The best shape of cluster for the ionic Hubbard model on the square lattice at n = 3/4

Spin-½ electrons move on an infinite two-dimensional lattice with sites A and B in each cell. Each cell's bonds, with the far end's cell offset in brackets, are A–B, B–A(1,0), B–A(0,1), B–A(1,1). Each site has four bonds.

  H = −Σ_bonds t T_ij + Σ_sites [U d_i + ε n_i],

with T_ij = Σ_σ (c†_iσ c_jσ + h.c.), n_i = n_i↑ + n_i↓ and d_i = n_i↑ n_i↓. Here t = 1 and U = 3; ε = 1 on A; ε = −1 on B. There are n = 3/4 electrons per site, or 3/2 per cell, and e is the ground-state energy per site.

Which of these clusters of five sites gives the highest lower bound on e? Sites are named by position, so B10 is site B of cell (1,0).
  (a) B00 A01 B01 A10 B10
  (b) A01 B01 A10 B10 A11
  (c) A01 B01 B10 A11 B11
  (d) A00 B00 A01 B01 A10
  (e) A00 B00 A01 A10 A11
  (f) B00 B01 B10 A11 B11
  (g) A00 B00 A01 B01 A11
  (h) B00 A01 B01 B10 A11

Bounds are rounded outwards (lower ones down, upper ones up). Gaps come from the printed numbers.

Averaging a ground state over the lattice's symmetries keeps its energy and gives equivalent terms equal means. So if a cluster operator h has the same total coefficient, for each type of term, as one cell of H − μ Σ n_i, then 2e − 1.5μ = ⟨h⟩, which is at least the lowest level λ of h over all sectors of particle number and Sᶻ. Each bound has its own best μ, and a cluster's means refer to a mixture of the lowest states of h with the right density. A cell has four bonds, so with the sites numbered as listed, equal weights are:
cluster | bonds | shape | weight of a bond | of a site (A, B)
(a) | 12 14 23 45 | path | 1 | 1/2, 1/3
(b) | 12 25 34 45 | path | 1 | 1/3, 1/2
(c) | 12 24 34 45 | tree | 1 | 1/2, 1/3
(d) | 12 23 25 34 | tree | 1 | 1/3, 1/2
(e) | 12 23 24 25 | star | 1 | 1/4, 1
(f) | 14 24 34 45 | star | 1 | 1, 1/4
(g) | 12 23 25 34 45 | 4-ring, one dangling site | 4/5 | 1/3, 1/2
(h) | 12 15 23 35 45 | 4-ring, one dangling site | 4/5 | 1/2, 1/3

Upper bounds come from trial states. Uncorrelated sites, filled at random so as to minimize just the on-site terms, have energy −0.25. A Hartree–Fock state (local spins up to 0.27, a net spin of 0.12 per site) gives e ≤ −1.2945. Separate strips holding 7/8 of the bonds, in matrix-product states of bond dimension 120, give e ≤ −1.2479. A gap is the distance from a lower bound to −1.2945, relative to the energy −0.25 + 1.2945 = 1.0445 gained over the uncorrelated sites.

Each bound is at its best μ. N lists the particle numbers in one optimal mixture, with uncertified probabilities.
cluster | equal weights | optimized weights | gap | N | seconds
(a) | −2.2651 | −2.2198 | 89% | 3 (0.08), 4 (0.92) | 0.1
(b) | −2.3074 | −2.2057 | 87% | 3 (0.41), 4 (0.59) | 0.1
(c) | −2.1561 | −1.9393 | 62% | 3 (0.11), 4 (0.89) | 0.2
(d) | −2.2416 | −2.0787 | 75% | 3 (0.50), 4 (0.50) | 0.2
(e) | −1.8855 | −1.8855 | 57% | 2 (0.70), 4 (0.30) | 0.1
(f) | −1.7214 | −1.7214 | 41% | 4 (0.73), 5 (0.27) | 0.1
(g) | −1.9414 | −1.8822 | 56% | 3 (0.55), 4 (0.45) | 0.2
(h) | −1.8371 | −1.7835 | 47% | 3 (0.01), 4 (0.99) | 0.2

Cluster (f) is best either way. More bonds do not settle it: (g) has 5, against 4 in (f). Reweighting helps (c) most, by 0.2168.

The weights of (a), at μ = −1.19, round to
  h = −2.59(T_12 + T_14)/2 − 1.41(T_23 + T_45)/2 + 3(d_2 + d_4)/2 + 2.27 d_1 + 0.73(d_3 + d_5)/2 + 2.19(n_2 + n_4)/2 − 0.17 n_1 + 0.36(n_3 + n_5)/2.
With 0, 1, 2, … electrons the lowest levels are about 0.00, −1.58, −2.53, −2.655, −2.654, −2.21, −1.60, 0.28, 2.69, 6.49, 10.76. The proved minimum gives e ≥ [−2.6552 − 1.19 × 1.5]/2 = −2.2201. A separate certificate, not shown, has less rounded coefficients, and its own minimum over all particle numbers gives −2.2198.

The weights of (h), at μ = −0.28, round to
  h = −1.12(T_12 + T_23)/2 − 2.18(T_15 + T_35)/2 − 0.7 T_45 + 0.6 d_2 + 2.4 d_5 + 2.93(d_1 + d_3)/2 + 0.07 d_4 + 0.2 n_2 + 1.08 n_5 − 0.84(n_1 + n_3)/2 + 0.12 n_4.
The levels are about 0.00, −1.70, −3.09, −3.146, −3.147, −3.116, −2.37, −1.54, −0.44, 2.76, 7.12. The proved minimum gives e ≥ [−3.1473 − 0.28 × 1.5]/2 ≥ −1.7837. A separate certificate with less rounded coefficients gives −1.7835.

For (f) the weights, at μ = −0.16, round to
  h = −4(T_14 + T_24 + T_34 + T_45)/4 + 3 d_4 + 3(d_1 + d_2 + d_3 + d_5)/4 + 1.16 n_4 − 0.84(n_1 + n_2 + n_3 + n_5)/4.
The levels are about 0.00, −1.64, −2.97, −3.08, −3.203, −3.202, −2.72, −2.23, −1.74, 1.59, 6.64. The proved minimum gives e ≥ [−3.2031 − 0.16 × 1.5]/2 ≥ −1.7216. A separate certificate with less rounded coefficients gives −1.7214.

The gap 0.4269 of (f) splits among the terms of H by the difference of their uncertified means:
term | coefficient per site | mean in the bound | in the best trial state | part of the gap
T_ij | −2 | 0.8811 | 0.6843 | 0.3936
d_i on A | 1.5 | 0.0559 | 0.0480 | −0.0119
d_i on B | 1.5 | 0.0868 | 0.2082 | 0.1821
n_i on A | 0.5 | 0.5767 | 0.4397 | −0.0685
n_i on B | −0.5 | 0.9233 | 1.0603 | −0.0685
These approximate parts add up to 0.4268.

Two shapes can share H, each adding its own λ. Pairing (f) with (e) gives −1.7176, and pairing it with (a), (b), (c), (d), (g) or (h) gains nothing at this precision.

Result: −1.7176 ≤ e ≤ −1.2945, a gap of 41%. The lower bound comes from pairing (f) with (e), by a separate certificate that is not shown.

With U set to zero, the optimized bounds become (a) −2.6103, (b) −2.5922, (c) −2.2661, (d) −2.4972, (e) −2.4690, (f) −1.9861, (g) −2.3067 and (h) −2.1242, so the lead is unchanged.